An exciton screened by a two-dimensional electron gas in a magnetic field

Static Thomas–Fermi screening with length r₀ = 1 gives v = 1/r − ∫₀^∞ e^(−t) dt/√(r² + t²). In excitonic units the relative motion in the continuum plane has H = −½∇² + V, with V = −v + 0.125r² for equal masses and zero pseudomomentum in a field B = 1. Enclose E, the lowest level with angular momentum m = 1.

Bounds are rounded outwards (lower ones down, upper ones up), and coefficients so as to raise the parabola. Gaps and percentages come from the printed numbers.

On radial functions, with measure r dr, H = −½(d²/dr² + (1/r)d/dr) + 0.5/r² + V. Near 0, v ≈ 1/r − ln(1.123/r), and far out v ≈ 1/r³ − 9/r⁵. Since V ≥ −1/r, the Coulomb level with no nodes, n = 3/2, gives E ≥ −1²/(2·1.5²) = −2/9. V is concave in r², so it lies below the parabola −0.1395 + 0.1453r² that touches at r = 1.9. Its frequency is ω = √0.2906, so E ≤ −0.1395 + 2ω ≤ 0.9387.

The positive function ψ = r (r + 100)^(2400) exp(−(74/3)r) has
  Hψ/ψ = V − 2738/9 + 1/r + 59236/(r + 100) − 2878800/(r + 100)².
Interval arithmetic shows that this exceeds 0.756 everywhere, so by Barta's theorem E does too.
Some values, each from the unrounded v:
r | r·v | V | parabola | Hψ/ψ
0.05 | 0.842 | −16.8 | −0.139 | 3.41
0.2 | 0.621 | −3.10 | −0.134 | 2.13
0.4 | 0.462 | −1.14 | −0.116 | 1.55
0.9 | 0.269 | −0.197 | −0.0218 | 1.00
1 | 0.245 | −0.120 | 0.00580 | 0.945
2 | 0.119 | 0.441 | 0.442 | 0.762
3 | 0.0695 | 1.10 | 1.17 | 0.965
4 | 0.0452 | 1.99 | 2.19 | 1.43
9 | 0.0113 | 10.1 | 11.6 | 7.16

Temple's E ≥ ⟨H⟩ − variance/(ρ − ⟨H⟩) needs a floor ρ under all but one level of m = 1. Counting nodes in a staircase below V gives ρ = 1.857. The trial φ = r (1 + (11/15)r)exp(−1.4r) has Hφ = r (64/75 − (539/750)r)exp(−1.4r) + (V + 1/r)φ, so ⟨H⟩ ≈ 0.5696 − 0.1556 + 0.5014 = 0.9154, the first term being kinetic, with variance 0.100. Subtracting 0.100/0.942 gives E ≥ 0.80.

Lehmann's and Ritz's bounds from r (1 + (α − 2/3)r)exp(−αr), with a geometric sequence of α chosen afresh in each row. The moments (uncertified) are Ritz's, and the variance is that of the mixture with the highest Temple bound. Gaps are relative to the last ⟨v⟩.
functions | first α | ratio | ⟨r⟩ | ⟨v⟩ | variance | lower | upper | gap/⟨v⟩ | seconds, given the α
1 | 1.4 | – | 1.82 | 0.156 | 0.10 | 0.80 | 0.92 | 0.86 | 0.008
2 | 1.7 | 1.3 | 1.79 | 0.141 | 0.023 | 0.860 | 0.885 | 0.18 | 0.008
3 | 2 | 1.2 | 1.76 | 0.141 | 0.0082 | 0.8684 | 0.8764 | 0.057 | 0.009
5 | 1 | 1.3 | 1.75 | 0.141 | 0.0028 | 0.8714 | 0.8738 | 0.017 | 0.01
8 | 2 | 1.2 | 1.75 | 0.140 | 0.0013 | 0.87318 | 0.87337 | 0.0014 | 0.02
12 | 1 | 1.2 | 1.75 | 0.140 | 2.3e-6 | 0.8733410 | 0.8733433 | 1.6e-5 | 0.02
17 | 0.7 | 1.2 | 1.75 | 0.140 | 2.6e-7 | 0.87334279 | 0.87334305 | 1.9e-6 | 0.06

So 0.87334279 ≤ E ≤ 0.87334305. Half of the variance comes from r < 2.3 with one function, and from r < 5.5 with 17. Relative to ⟨v⟩, the earlier lower bounds fall short of the best upper one by 783% (Coulomb) and 84% (Barta).

Some low levels:
m, level | parabola | lower | upper
0, 1 | 0.3546 | −0.57582 | −0.57579
1, 1 | 0.9387 | 0.87334 | 0.87335
0, 2 | 1.4623 | 1.05779 | 1.05792
2, 1 | 1.4623 | 1.43928 | 1.43931
1, 2 | 1.974 | 1.88410 | 1.88426
0, 3 | 2.48 | 2.13929 | 2.14010
So 2p lies at least 0.184 below 2s.